Weighted Anderson clusters for the spin-½ Heisenberg J₂–J₃ chain

Each site n ∈ ℤ has a spin Sₙ of length ½ (ħ = 1), and

H = Σₙ [Sₙ·Sₙ₊₂ + 1.5 Sₙ·Sₙ₊₃].

Bound the ground-state energy per site, e, by sharing each coupling among its copies in a finite cluster, equally and then optimally.

Gaps come from the printed, rounded bounds.

If the translates of K add up to H, then e is at least K's lowest level. All bounds are verified and rounded outwards. On S₁…S₄, equal shares give

K = (1/2) (S₁·S₃ + S₂·S₄) + (3/2) S₁·S₄.

For total spin 0, with S₁ + S₂ of length 0 or 1, the matrix is [[0, √3/8], [√3/8, −5/4]]. The sectors of K begin at −(5 + 2√7)/8 ≈ −1.2864 for total spin 0 (2 multiplets), −1.166 for 1 (3) and 0.625 for 2 (1). So e ≥ −1.287.

On S₁…S₇, equal shares give

K = (1/5) (S₁·S₃ + S₂·S₄ + S₃·S₅ + S₄·S₆ + S₅·S₇) + (3/8) (S₁·S₄ + S₂·S₅ + S₃·S₆ + S₄·S₇).

The sectors of K begin at −1.027 for total spin ½ (14 multiplets), −0.687 for 3/2 (14), −0.160 for 5/2 (6) and 0.625 for 7/2 (1). So e ≥ −1.027.

The lowest multiplet has ⟨S₁·S₃⟩ = −0.25, ⟨S₂·S₄⟩ = −0.18, ⟨S₃·S₅⟩ = −0.04, ⟨S₄·S₆⟩ = −0.18 and ⟨S₅·S₇⟩ = −0.25; ⟨S₁·S₄⟩ = −0.46, ⟨S₂·S₅⟩ = −0.67, ⟨S₃·S₆⟩ = −0.67 and ⟨S₄·S₇⟩ = −0.46. To first order, moving part of a positive coupling to a copy with a higher mean raises the level. Optimizing and rounding gives

K = 0.1 S₁·S₃ + 0.3 S₂·S₄ + 0.2 S₃·S₅ + 0.3 S₄·S₆ + 0.1 S₅·S₇ + 0.65 S₁·S₄ + 0.1 S₂·S₅ + 0.1 S₃·S₆ + 0.65 S₄·S₇.

The sectors of K begin at −0.905 for total spin ½, −0.9112 for 3/2, −0.614 for 5/2 and 0.625 for 7/2. So e ≥ −0.912. This cluster's −0.906 in the table below uses the shares before rounding.

Matrix-product states of bond dimension χ give e ≤ −0.587 (χ = 2), −0.699 (χ = 4), −0.755 (χ = 8), −0.772 (χ = 16), −0.779 (χ = 32) and −0.781 (χ = 48). The table has each cluster's lower bound with equal shares, that level's total spin, and the bound with optimized shares. A gap is the distance to −0.781 as a fraction of |e| ≈ 0.781.

cluster | states | equal shares | total spin | gap | optimized | gap | time
S₁…S₄ | 16 | −1.287 | 0 | 65% | −1.287 | 65% | 0.01 s
S₁…S₅ | 32 | −1.191 | ½ | 52% | −1.185 | 52% | 0.02 s
S₁…S₆ | 64 | −1.199 | 0 | 54% | −1.185 | 52% | 0.02 s
S₁…S₇ | 128 | −1.027 | ½ | 31% | −0.906 | 16% | 0.03 s
S₁…S₈ | 256 | −0.925 | 1 | 18% | −0.875 | 12% | 0.2 s
S₁…S₉ | 512 | −0.917 | ½ | 17% | −0.863 | 10% | 0.2 s
S₁…S₁₀ | 1024 | −0.909 | 0 | 16% | −0.855 | 9.5% | 0.4 s
S₁…S₁₁ | 2048 | −0.886 | ½ | 13% | −0.848 | 8.6% | 0.7 s
S₁…S₁₂ | 4096 | −0.903 | 0 | 16% | −0.846 | 8.3% | 3 s
S₁…S₁₃ | 8192 | −0.878 | ½ | 12% | −0.826 | 5.8% | 2 s
S₁…S₁₄ | 16384 | −0.853 | 1 | 9.2% | −0.821 | 5.1% | 9 s

So −0.821 ≤ e ≤ −0.781. The lower bound comes from the row S₁…S₁₄, whose shares are listed below. Optimized, S₁…S₁₁ already beats the −0.853 of 14 spins with equal shares. On S₁…S₁₁ optimizing gains 0.038. With the rest kept equal, reweighting Sₙ·Sₙ₊₂ alone recovers 18% of the unrounded gain; Sₙ·Sₙ₊₃ alone, 68% (separate gains need not add up).

On S₁…S₁₄, the rounded shares below, listed from left to right, prove e ≥ −0.821. At the optimum, some state of the lowest level gives all copies of a term one mean. The means are uncertified.

term | copies' means at equal shares | new shares | common mean at the optimum | trial state
Sₙ·Sₙ₊₂ | −0.24, −0.19, −0.14, −0.20, −0.20, −0.15, −0.15, −0.20, −0.20, −0.14, −0.19, −0.24 | 0, 0.05, 0.08, 0.12, 0.14, 0.11, 0.11, 0.14, 0.12, 0.08, 0.05, 0 | −0.198 | −0.204
Sₙ·Sₙ₊₃ | −0.54, −0.48, −0.57, −0.32, −0.39, −0.27, −0.39, −0.32, −0.57, −0.48, −0.54 | 0.09, 0.11, 0.06, 0.21, 0.23, 0.1, 0.23, 0.21, 0.06, 0.11, 0.09 | −0.414 | −0.385

Periodic rings have the uncertified energies per site −0.7357 for 14 sites (above [−0.821, −0.781]), −0.7595 for 15 (above) and −0.8069 for 16 (inside).

With coupling J on Sₙ·Sₙ₊₃, the cluster S₁…S₇ has these rounded best shares. The upper bounds use χ ≤ 16.

J | equal-share bound | shares of Sₙ·Sₙ₊₂ | Sₙ·Sₙ₊₃ | e ≥ | e ≤
0.375 | −0.548 | 0.15, 0.2, 0.3, 0.2, 0.15 | 0.15, 0.0375, 0.0375, 0.15 | −0.511 | −0.455
0.75 | −0.649 | 0.12, 0.26, 0.24, 0.26, 0.12 | 0.26, 0.115, 0.115, 0.26 | −0.591 | −0.524
2.25 | −1.466 | 0.1, 0.3, 0.2, 0.3, 0.1 | 1, 0.125, 0.125, 1 | −1.273 | −1.068
3 | −1.920 | 0, 0.5, 0, 0.5, 0 | 1.5, 0, 0, 1.5 | −1.646 | −1.381